Lowest level of a hexomino with repulsive and attractive walls

· A ·
B C D
E F ·

In the union of these 6 unit squares, a particle has the energy ∫|∇ψ|² + ∮αψ², so that ∂ψ/∂n + αψ = 0 on the boundary. Here α = −1.5 along the top of B and the left of A; and α = 0.5 on every other wall. Bound the lowest eigenvalue λ, in the continuum, and decide its sign. Also bound s = ∫ψ² over the walls with α = −1.5, for the normalized ground state.

Bounds are rounded outwards (lower ones down, upper ones up). Gaps and the bounds on s come from the printed numbers.

A constant ψ gives λ ≤ (0.5×10 − 1.5×2)/6 = 1/3. Along a straight run of squares, the energy per unit probability is at least the lowest level of an interval with the same length and end coefficients.

direction | runs | length | α at the ends | level ≥
along x | A | 1 | −1.5, 0.5 | −2.462
along x | BCD | 3 | 0.5, 0.5 | 0.264
along x | EF | 2 | 0.5, 0.5 | 0.426
along y | ACF | 3 | 0.5, 0.5 | 0.264
along y | BE | 2 | −1.5, 0.5 | −2.262
along y | D | 1 | 0.5, 0.5 | 0.921

No square's two runs are cheaper than A's, so slicing gives λ ≥ −2.198.

From above, try a piecewise bilinear ψ with these corner values:

 · 18  5  ·
18 16  5  1
 4  5  3  2
 2  2  2  ·

Summed over A to F, ∫|∇ψ|² = (874 + 948 + 588 + 48 + 40 + 34)/6 = 422 and ∫ψ² = (4792 + 4632 + 2166 + 294 + 400 + 340)/36 = 1052/3. The integral of ψ² is 1736/3 where α = −1.5 and 1054/3 where α = 0.5. So λ ≤ −811/1052 ≤ −0.7709.

Hersch's method gives each shared edge its own number p, and adds p∫ψ² over that edge to the energy on one side and −p∫ψ² on the other, which changes nothing in total. Each square then separates into intervals with these Robin coefficients at their ends (α at walls), and λ is at least the lowest square's level. The table gives each interval's two coefficients and its ground state, with rounded constants and coordinates measured within the square, and adds up the exact levels, each rounded down.

square | x ends: ground state | y ends: ground state | level ≥
A | (−1.5, 0.5): cosh(1.57(1−x) + 0.33) | (0.97, 0.5): cos(1.13y − 0.71) | −2.462 + 1.271 = −1.191
B | (0.5, 0.72): cos(1.05x − 0.45) | (1.28, −1.5): cosh(1.51y + 1.2) | 1.097 − 2.287 = −1.190
C | (−0.72, 1.37): sinh(0.527(1−x) + 0.41) | (1.06, −0.97): sinh(0.955y + 1.5) | −0.278 − 0.913 = −1.191
D | (−1.37, 0.5): cosh(1.45(1−x) + 0.36) | (0.5, 0.5): cos(0.960y − 0.48) | −2.091 + 0.921 = −1.170
E | (0.5, 0.24): cos(0.827x − 0.54) | (0.5, −1.28): cosh(1.36y + 0.39) | 0.683 − 1.851 = −1.168
F | (−0.24, 0.5): cos(0.359x + 0.59) | (0.5, −1.06): cosh(1.15y + 0.47) | 0.128 − 1.317 = −1.189

Hence λ ≥ −1.191, set by A and C. Subdividing tightens this. Each row below uses the optimal p on its grid for the lower bound, and Rayleigh–Ritz with piecewise biquadratic functions for the upper one. The best trial state's kinetic energy is 2.03. Graded parts grow as 1:3:5:… from both ends.

parts per side | numbers p | functions | lower | upper | gap/kinetic energy | time
1 | 6 | 37 | −1.189 | −1.155 | 1.7% | 8 ms
2 equal | 36 | 121 | −1.180 | −1.168 | 0.59% | 10 ms
4 graded | 168 | 433 | −1.1732 | −1.1701 | 0.15% | 30 ms
8 graded | 720 | 1633 | −1.17127 | −1.17052 | 0.037% | 70 ms
16 graded | 2976 | 6337 | −1.17075 | −1.17055 | 0.0099% | 0.3 s

The attraction pulls λ below zero, which the bilinear trial state is the first to prove.

If α = −1.5 is changed to β, the old ground state shows that the new level is at most −1.17055 + (β + 1.5)s.

β | lower | upper | hence
−2.25 | −3.6062 | −3.6057 | s ≤ 3.25
−1.65 | −1.5628 | −1.5623 | s ≤ 2.62
−1.35 | −0.82524 | −0.82493 | s ≥ 2.30
−0.75 | 0.13386 | 0.13400 | s ≥ 1.73

The best biquadratic trial state has s = 2.46, with 54.5% along the left of A and 45.5% along the top of B.